Zero-energy scattering off a soft barrier

(a) In three dimensions H = −∇² + V (ħ²/2m = 1), with V = 100 − 100r for r < 1 and V = 0 beyond. The regular zero-energy solution with ℓ = 0 has the radial part 1 − a/r outside. Enclose a.
(b) As in (a), with V = 100 − 100r³ in place of 100 − 100r.

Bounds are rounded outwards (lower ones down, upper ones up). Gaps and percentages come from the rounded numbers as printed.

(a) Write that part as f. Then f + Kf = 1, where K takes each rⁿ in Vf to (n + 3 − rⁿ⁺²)/((n + 2)(n + 3)). K is positive for the product (f, g) = ∫Vfg r²dr, and a = (1, (1 + K)⁻¹1). The Born terms are mₖ = (1, Kᵏ1).

m₀ = (1, 1) = 100/3 − 25 = 25/3. As K ≥ 0, a ≤ 25/3 < 8.334.

K1 = 50/3 − 50r²/3 + 25r³/3, so m₁ = (1, K1) = 5000/9 − 1250/3 − 1000/3 + 1250/3 − 2500/21 = 6500/63. Schwinger's a ≥ 2(1, g) − (g, (1 + K)g) with constant g gives a ≥ m₀²/(m₀ + m₁) = (25/3)²/(7025/63) = 175/281 > 0.622.

m₂ = (K1, K1) = 250000/27 − 62500/9 − 100000/9 + 125000/9 − 62500/9 + 312500/81 − 6250/9 = 106250/81. The same step on m₀ − a = (1, K(1 + K)⁻¹1) gives a ≤ m₀ − m₁²/(m₁ + m₂) = 25/3 − (6500/63)²/(802250/567) = 54575/67389 < 0.810.

So 0.622 ≤ a ≤ 0.810, a gap of 27% of a itself. Numerically (uncertified) a ≈ 0.7045. On the same scale the lower bound misses it by 12%, and the upper bounds 8.334 and 0.810 by 1083% and 15%. The partial sums of the Born series Σ(−1)ᵏmₖ are 8.33, −94.8 and 1217, and it diverges, since its terms have begun to grow.

(b) m₀ = (1, 1) = 100/3 − 50/3 = 50/3. As K ≥ 0, a ≤ 50/3 < 16.667.

K1 = 30 − 50r²/3 + 10r⁵/3, so m₁ = (1, K1) = 1000 − 1000/3 − 500 + 250 − 1000/33 = 4250/11. Schwinger's a ≥ 2(1, g) − (g, (1 + K)g) with constant g gives a ≥ m₀²/(m₀ + m₁) = (50/3)²/(13300/33) = 275/399 > 0.689.

m₂ = (K1, K1) = 30000 − 20000 − 15000 + 250000/63 + 15000 − 35000/9 − 20000/11 + 110000/117 − 625/9 = 27423125/3003. The same step on m₀ − a = (1, K(1 + K)⁻¹1) gives a ≤ m₀ − m₁²/(m₁ + m₂) = 50/3 − (4250/11)²/(28583375/3003) < 0.984.

So 0.689 ≤ a ≤ 0.984, a gap of 38% of a itself. Numerically (uncertified) a ≈ 0.7859. On the same scale the lower bound misses it by 12%, and the upper bounds 16.667 and 0.984 by 2021% and 25%. The partial sums of the Born series Σ(−1)ᵏmₖ are 16.7, −370 and 8762, and it diverges, since its terms have begun to grow.